Two qubits with XY exchange, and two modes with transverse and quadrature coupling

With Pauli matrices X, Y, Z and untruncated oscillators a and b, in units of a's quantum,
H = 0.5(Z₁ + Z₂) + 0.25(X₁X₂ + Y₁Y₂) + a†a + 1.5b†b + 0.5(X₁ + X₂)(a + a†) + [(0.6iY₁ + 0.3iY₂)b† + h.c.].
Bound the ground energy E from below, by sums of squares and by constraints on the ground state's moments.

Bounds are rounded outwards (lower ones down, upper ones up). Gaps and percentages come from the printed numbers, unless stated otherwise.

H is real and commutes with Z₁Z₂(−1)^(a†a + b†b). A Ritz state with up to 10 quanta gives E ≤ −1.44065710, which is S ≈ 0.441 below the uncoupled level at −1.000. Dropping the squares A†A with A = 0.5(X₁ + X₂) + a and 1.5A†A with A = 0.4iY₁ + 0.2iY₂ + b leaves −0.8 + 0.5(Z₁ + Z₂) − 0.25X₁X₂ + 0.01Y₁Y₂, so E ≥ −1.8333, a gap of 0.89 S.

Any other squares A†A may be dropped too, if what remains acts on the qubits alone. Letting A combine a, a†, b, b† and qubit operators of the same symmetry gives −1.4807, closing 90% of that gap. Further terms in A, the best pair first, with the runners-up in brackets:
Z₁a and Z₁a†: −1.4560, 96% closed (in their place, the pair with Z₁Z₂a would reach about −1.4623 and that with Z₂a −1.4628).
iY₁X₂a and iY₁X₂a†: −1.4495, 98% closed (in their place, the pair with Z₁b would reach about −1.4506 and that with Z₂a −1.4514).
Z₁b and Z₁b†: −1.4462, 99% closed (in their place, the pair with X₁X₂b would reach about −1.4472 and that with X₁X₂a −1.4476).
Z₂a and Z₂a†: −1.4439, 99% closed (in their place, the pair with Z₂b would reach about −1.4440 and that with Z₁Z₂b −1.4440).

Pruned and rounded, such a certificate is H = R + Σ Qᵢⱼvᵢ†vⱼ, with Q positive semidefinite and given by its lower triangle:
v = (X₁, iY₁, X₂, iY₂, Z₁X₂, a, a†, b, b†),
Q = [0.306; −0.21, 0.336; 0.232, −0.199, 0.389; −0.102, 0.168, −0.242, 0.189; 0.023, −0.064, 0.049, −0.044, 0.038; 0.432, −0.144, 0.359, −0.119, −0.051, 0.899; 0.068, −0.144, 0.141, −0.119, 0.051, 0, 0.101; −0.124, 0.515, −0.127, 0.237, −0.022, −0.045, −0.163, 1.438; 0.124, −0.085, 0.127, −0.063, 0.022, 0.163, 0.045, 0, 0.062].
Expanding reproduces H's terms with oscillators, for example:
X₁a: 0.432 + 0.068 = 0.5
X₂a: 0.359 + 0.141 = 0.5
iY₁b: −0.515 − 0.085 = −0.6
iY₂b: −0.237 − 0.063 = −0.3
a†a: 0.899 + 0.101 = 1
b†b: 1.438 + 0.062 = 1.5
iY₁a: 0.144 − 0.144 = 0
iY₂a: 0.119 − 0.119 = 0
X₁b: −0.124 + 0.124 = 0
X₂b: −0.127 + 0.127 = 0
What remains is R = −1.421 − 0.018Z₁ + 0.016Z₂ − 0.086(X₁X₂ + Y₁Y₂) − 0.088Z₁Z₂, whose lowest eigenvalue gives E ≥ −1.511. This short version closes 82% of the first gap.

Allowing every A that is linear in the oscillators is the same as minimizing ⟨H⟩ over moments of degree 2 with all ⟨A†A⟩ ≥ 0, and gives −1.4418. An eigenstate also has ⟨[H, O]⟩ = 0, which that optimum violates. Of the most violated cases, these four gain most, with shares from unrounded bounds:
[H, X₂a] = −0.5 − 0.5X₁X₂ − X₂a + iY₂a − 0.5iY₁Z₂a − 0.6(Z₂ab − Z₂b†a) has the mean 0.0030. Imposed alone, it closes under 1% of what is left.
[H, iY₁b] = 0.6 + 0.3Y₁Y₂ + X₁b − 1.5iY₁b − 0.5Z₁X₂b − Z₁ab − Z₁a†b has the mean −0.0036. Imposed alone, it closes under 1% of what is left.
[H, iY₂a] = −0.5Z₂ − 0.5iX₁Y₂ + X₂a − iY₂a − 0.5X₁Z₂a − Z₂a² − Z₂a†a has the mean 0.0048. Imposed alone, it closes under 1% of what is left.
[H, X₁Z₂a] = −0.5Z₂ − 0.5iX₁Y₂ − 0.5iY₂a − X₁Z₂a + iY₁Z₂a − i(X₁Y₂a² + X₁Y₂a†a) + 0.6(X₁X₂ab − X₁X₂b†a) − 1.2(Z₁Z₂ab − Z₁Z₂b†a) has the mean −0.0028. Imposed alone, it closes under 1% of what is left.
A ground state has ⟨O†[H, O]⟩ ≥ 0 as well, since O cannot lower its energy. The cases that limit the fourth moments are
O = a²: ⟨X₁a†²a + X₂a†²a + 2a†²a²⟩ ≤ 0.
O = ab: ⟨0.6iY₁a†b†a + 0.3iY₂a†b†a + 0.5(X₁a†b†b + X₂a†b†b) + 2.5a†b†ab⟩ ≤ 0.
O = b²: ⟨1.2iY₁b†²b + 0.6iY₂b†²b + 3b†²b²⟩ ≤ 0.

In the table O runs over the products whose commutator fits the degree, and ⟨Oᵢ†[H, Oⱼ]⟩ is a positive matrix.
constraints | moments | lower bound | gap/S | time
degree 2: squares | 65 | −1.4418 | 0.0026 | 20 ms
and [H, O] | 65 | −1.44138 | 0.0016 | 20 ms
and O†[H, O] | 65 | −1.44138 | 0.0016 | 50 ms
degree 4: squares alone | 291 | −1.4418 | 0.0026 | 0.3 s
and O†[H, O] for O = a², ab, b² | 291 | −1.440704 | 1.1e-4 | 0.3 s
and [H, O] | 291 | −1.440680 | 5.2e-5 | 0.3 s
and O†[H, O] | 291 | −1.44065712 | 4.5e-8 | 0.8 s
Squares of degree 4 alone gain nothing, as their quartic terms cannot cancel. The solver's residuals are bounded with the ground state's ‖aᵏψ‖ ≤ 1 and ‖bᵏψ‖ ≤ 0.6ᵏ, which follow from taking those powers for O. Maximizing ⟨H⟩ under the last row's constraints gives E ≤ −1.440641 with no trial state.

With ⟨H⟩ held below the Ritz bound, the sixth row encloses these moments of the equal mixture of ground states:
moment | first row's optimum (uncertified) | proved
⟨Z₁⟩ | −0.750 | [−0.7520, −0.7518]
⟨Z₂⟩ | −0.806 | [−0.8087, −0.8084]
⟨X₁X₂⟩ | 0.304 | [0.2994, 0.2997]
⟨Y₁Y₂⟩ | 0.019 | [0.0199, 0.0201]
⟨X₁a⟩ | −0.381 | [−0.3773, −0.3770]
⟨X₂a⟩ | −0.409 | [−0.4033, −0.4030]
⟨iY₁b⟩ | 0.224 | [0.2229, 0.2231]
⟨iY₂b⟩ | 0.095 | [0.0946, 0.0948]
⟨a²⟩ | 0.395 | [0.3900, 0.3903]